Two-sided bounds on the detachment energies of HAlN⁻

HAlN⁻ is linear, in the order H–Al–N along z. It has Al–H = 1.62 Å and Al–N = 1.69 Å. Ĥ is the Coulomb Hamiltonian of 10 electrons (12 more are frozen) in 9 orbitals: 5σ² 6σ² 7σ² 2π⁴ of Hartree–Fock (RHF) in aug-cc-pVDZ, and the 4 virtual combinations closest to the STO-3G space. Its rounded integrals define a finite-basis problem, not the continuum one. Energies are in eV, with totals counted from E(RHF) = −296.814 Eh. The Fock levels are 5σ −19.01 (82% on N), 6σ −9.26 (58% on H), 7σ −4.12 (73% on N), 2π −2.10 (72% on N), 8σ 12.39 (55% on Al), 3π 12.86 (71% on Al) and 9σ 26.11 (67% on Al). Percentages are uncertified weights of orbitals on atoms and, below, of vectors in excitations i → a of the RHF determinant (only the largest are listed).

ψ is the lowest of 1436 ¹A₁ states (in C₂v). Bound the vertical detachment energies I₁ ≤ I₂ ≤ …, counted within each symmetry, to ²B₂ and ²A₁ states of HAlN in the same orbitals, with trial spaces of up to n + 1 holes and n particles (1h, 2h1p, …) and sharp floors under higher levels. Bounds are rounded outwards. Widths are taken from the printed bounds; other table entries, intermediate steps and diagnostics use unrounded values.

As exceptions, the intervals for I + ε and comparisons between bounds come from the printed numbers. In the tables, the Ritz value θ₁ is an upper bound, and so is rounded up.

A converged Temple bound fixes ψ's energy at −2.9216. Counted from there, Ritz values θ_j are upper bounds on I_j. Let W be the Gram matrix of their residuals, with W₁₁ = σ₁². Let β_m be level m + 1, rounded down after an untimed diagonalization and proved by a Cholesky factorization, so that I_(m+1) ≥ β_m. If θ_m < β_m, the eigenvalues of the m×m matrix θ_j δ_jk − W_jk/√((β_m − θ_j)(β_m − θ_k)) are lower bounds on I₁ to I_m (Lehmann; Temple for m = 1).

²B₂ has 2200 states, beginning with 89% 2π hole, 82% 2π² → 3π, 86% 2π² → 3π and 46% 7σ 2π → 8σ, and β₁ = 8.27, β₂ = 9.26 and β₃ = 9.58. The bare 2π hole has θ = 2.098 + 2.922, and 30% of its variance is from 2h1p terms; its largest part is 14% 2π² → 3π. At 4h3p, θ₁ = 1.973, θ₂ = 8.415, W₁₁ = 2.799, W₂₂ = 6.930 and |W₁₂| = 0.8287. Temple gives I₁ ≥ 1.973 − 2.799/(8.27 − 1.973) ≈ 1.52. For m = 2 the diagonal is 1.973 − 2.799/7.287 = 1.59 and 8.415 − 6.930/0.845 = 0.21, and the coupling 0.8287/√(7.287×0.845) = 0.334, so I₁ ≥ 0.13 and I₂ ≥ 1.66.
space | size | ms | θ₁ | σ₁ | I₁ ≥ (m = 1) | I₁ ≥ (m = 2) | I₁ ≥ (m = 3) | I₂ without β₁
1h | 1 | 8 | 5.02 | 10.4 | −28.01 | – | – | –
2h1p | 26 | 23 | 3.52 | 7.01 | −6.82 | – | – | ≤ 11.53
3h2p | 200 | 28 | 2.33 | 4.43 | −0.99 | −91.23 | – | [−0.49, 9.02]
4h3p | 725 | 90 | 1.98 | 1.67 | 1.52 | 0.13 | −23.25 | [1.66, 8.42]
5h4p | 1475 | 760 | 1.94 | 0.938 | 1.80 | 1.81 | 1.82 | [7.86, 8.29]
6h5p | 2000 | 2300 | 1.9286 | 0.174 | 1.9237 | 1.9243 | 1.9245 | [8.207, 8.279]
At 4h3p, m = 3 is 55 times looser than Temple.

²A₁ has 2308 states, beginning with 86% 7σ hole, 76% 6σ hole, 71% 2π² → 8σ and 74% 7σ 2π → 3π, and β₁ = 8.01, β₂ = 9.45 and β₃ = 9.68. The bare 7σ hole has θ = 4.123 + 2.922, and 43% of its variance is from 2h1p terms; its largest part is 22% 7σ 2π → 3π. At 4h3p, Temple gives I₁ ≥ 3.253 − 1.949²/(8.01 − 3.253) ≈ 2.45.
space | size | ms | θ₁ | σ₁ | I₁ ≥ (m = 1) | I₁ ≥ (m = 2) | I₁ ≥ (m = 3) | I₂ without β₁
1h | 3 | 27 | 7.05 | 11.5 | −130 | – | – | ≤ 12.19
2h1p | 37 | 29 | 4.59 | 6.53 | −7.87 | – | – | ≤ 11.00
3h2p | 229 | 34 | 3.71 | 4.95 | −2.00 | −9.51 | – | [−0.55, 8.45]
4h3p | 767 | 120 | 3.26 | 1.95 | 2.45 | −3.80 | −38.77 | [2.68, 8.30]
5h4p | 1541 | 1200 | 3.21 | 1.06 | 2.97 | 3.02 | 3.03 | [7.11, 8.04]
6h5p | 2079 | 2800 | 3.196 | 0.314 | 3.175 | 3.180 | 3.180 | [7.83, 8.03]
At 5h4p, m = 3 is 1.3 times as tight as Temple. At 4h3p, m = 3 is 52 times looser than Temple.

The best bounds, including those from β, compare with Koopmans' theorem (ε is the Fock level, as rounded) as follows, for the distinct tabulated levels enclosed to within 2 eV:
state | largest part | I | width/I | Koopmans' −ε | I + ε
1 ²B₂ | 89% 2π hole | [1.9245, 1.9286] | 0.21% | 2.10 | [−0.1755, −0.1714]
1 ²A₁ | 86% 7σ hole | [3.180, 3.196] | 0.50% | 4.12 | [−0.940, −0.924]
2 ²A₁ | 76% 6σ hole | [8.01, 8.03] | 0.25% | 9.26 | [−1.25, −1.23]
2 ²B₂ | 82% 2π² → 3π | [8.27, 8.279] | 0.11% | – | –